Temple and Schur bounds for V₄ as a three-armed star

Site 1 is V⁴⁺ (s = 1/2); sites 2, 3, 4 are V³⁺ (s = 1). H = Σ J Sᵢ·Sⱼ over 3 bonds (model values, cm⁻¹):
J = 50 on 1–3
J = 44 on 1–2
J = 40 on 1–4
Bound E(S), the lowest energy of total spin S, and find the ground state's spin.

Bounds are rounded outwards (lower ones down, upper ones up), and the squared elements w and the terms of Schur's sum are rounded up. Errors and differences come from the printed numbers.

With S(…) summing spins, H is H₀ = 44 S₁·S(2,3,4) plus V = 6 S₁·S₃ − 4 S₁·S₄. If S(2,4) and S(2,3,4) have spins a and b, H₀ has Kambe's levels ε = −22 b(b+1) + 22 S(S+1) − 16.5. Piece by piece,
  6 S₁·S₃ ≥ −6×(1/2)×(1 + 1) = −6
  −4 S₁·S₄ ≥ −4×(1/2)×1 = −2
So V ≥ −6 − 2 = −8.

By Weyl, a sector's nth level is at least its nth ε − 8; ρ is this bound for n = 2. Its first Kambe state has ⟨H⟩ = η ≥ E, where each bond of V adds J × projection factors × the dot product of the groups it joins. V's squared elements w to other states follow from 6j symbols, and only nonzero ones are listed. Temple gives E ≥ η − Σw/(ρ − η) if η < ρ. The Schur complement gives E ≥ L if L < ρ and Σ w/(ε − 8 − L) ≤ η − L.

S = 5/2, 3 multiplets: (a, b) = (2, 3) at ε = −88, (1, 2) at 44, (2, 2) at 44.
  η = −88 + 6×(1/3)×(−2) − 4×(1/3)×(−2) = −268/3, between −89.3334 and −89.3333, and ρ = 36.
  To (1, 2) at 44: w = 4²×7/24 < 4.667
  To (2, 2) at 44: w = (2×6 + 4)²×7/72 < 24.89
  Temple: E ≥ −89.3334 − 29.557/125.3333 ≥ −89.570.
  Schur: L = −89.569 works, as 4.667/125.569 + 24.89/125.569 ≤ 0.0372 + 0.1983 = 0.2355 ≤ 0.2356.

S = 3/2, 5 multiplets: (a, b) = (1, 2) at ε = −66, (2, 2) at −66, (0, 1) at 22, (1, 1) at 22, …
  η = −66 + 6×(1/2)×(−3/2) − 4×(1/4)×(−3/2) = −69. The lowest ε is degenerate, so Weyl's E ≥ −74 stands.

Diagonalization certifies −89.5544 ≤ E(5/2) ≤ −89.5543. Errors from that upper end, relative to η − E ≈ −89.3333 + 89.5543 = 0.221, with Schur and Ritz keeping the lowest Kambe states exactly:
  Weyl: ≥ −96 (2917%)
  Temple: ≥ −89.570 (7.1%)
  1 state: ≥ −89.569 (6.7%), ≤ −89.3333 (100%)

For other spins Weyl gives E(1/2) ≥ −52 from (0, 1), E(7/2) ≥ 58 from (2, 3). So S = 5/2 is lowest, by between −74 + 89.5543 = 15.5543 and −69 + 89.5544 = 20.5544 cm⁻¹.